Exactly solvable pieces for the SU(3) Heisenberg model on the anisotropic honeycomb lattice, J = (1, 1/3)

SU(3) spins, each with three colours, sit on the infinite anisotropic honeycomb lattice. Its 2D cell has two sites (A1, A2), and A2(−1,0) is A2 shifted by (−1,0) cells. Each cell's three bonds form two symmetry classes:
class 1, J₁ = 1: A1–A2, A1–A2(−1,0) (making chains)
class 2, J₂ = 1/3: A1–A2(0,−1) (making dimers)
H = Σ J Pᵢⱼ counts each bond once, and Pᵢⱼ swaps two sites' colours. Bound the ground-state energy per site, e.

Decimal bounds are rounded outwards (lower ones down, upper ones up). Gaps and percentages come from the printed numbers.

Let pₖ be the mean of ⟨P⟩ over class k. The classes have 1 and 1/2 bonds per site, so e = p₁ + (1/6)p₂. An operator inequality on a small piece, averaged over its symmetry copies, constrains p₁ and p₂ in any state. Minimizing e under such constraints gives a lower bound. A piece's sites are numbered as listed. The sum C of all swaps within a set equals Σ (column − row) over the boxes of its Young diagram, which has at most three rows, and subsets' diagrams combine by the Littlewood–Richardson rule. Diagrams are given by row lengths, in the order of the C terms.

Single bonds allow −1 ≤ p₁, p₂ ≤ 1, so e ≥ −7/6, with the optimum p = (−1, −1).

Stars.
(a) On the three-arm star {A1, A2, A2(−1,0), A2(0,−1)}, P₁₂+P₁₃+P₁₄ = C(1…4) − C(2…4) has minimum −2, at [2,1,1] [2,1] (C = −2, 0), and next −1, at [3,1] [3] (C = 2, 3). Its bonds 1–2, 1–3 (class 1) and 1–4 (class 2) give 2p₁ + p₂ ≥ −2, which the last optimum's −3 violates.
By p₁ ≥ −1 and (a), e = (2/3)p₁ + (1/6)(2p₁ + p₂) ≥ −2/3 − 1/3 = −1, now at p = (−1, 0).

Trial states give upper bounds.
A group of n sites, antisymmetrized in n colours, has P = −1 inside. Between groups of n and m sites with s colours in common, ⟨P⟩ = s/(nm).
Colour {A1, A2} with 1,2 and {A1(0,1), A2(0,1)} with 1,3, and repeat by (1,1) and (1,−1). Then p₁ = (2 × (−1) + 2 × 1/4)/4 = −3/8 and p₂ = 1/4, so e ≤ −1/3 < −0.3333.
Colour {A1, A1(−1,0), A2(−1,0)} with 1,2,3 and {A2, A1(1,0), A2(1,0)} with 1,2,3, and repeat by (1,1) and (1,−2). Then p₁ = (4 × (−1) + 2 × 1/3)/6 = −5/9 and p₂ = 1/3, so e ≤ −1/2 = −0.5.
Random colours have e = 7/18, and the second state gains 8/9 on that.

Each row keeps the pieces above it, except in the last column. Gaps run from the exact fractions above to the −1/2 of the second state, relative to that gain.
pieces added | inequalities kept for these pieces (the strongest for each left side) | e ≥ | gap | e ≥ from these and single bonds
single bonds | 4 | −1.1667 | 75% | −1.1667
stars | 3 | −1.0000 | 56% | −1.0000
Of the inequalities kept in all rows together, two aren't printed above, as no bound in the table needs them.

So −1.0000 ≤ e ≤ −0.5000. The second state leaves slack 4/9 in p₁ ≥ −1 and 11/9 in (a). Multiplied by 2/3 and 1/6, that is 59% and 41% of the gap of 1/2. With e ≤ −1/2, the inequalities above force p₁ ≤ −0.333. Separable pairs have p₁ ≥ 0, so there are entangled bonds in class 1.

Varying J₂ alone needs no new inequality. The bound is then a broken line:
J₂ | optimal p | e ≥
0 to 1 | (−1, 0) | −1
1 to 2 | (−1/2, −1) | −1/2 − (1/2)J₂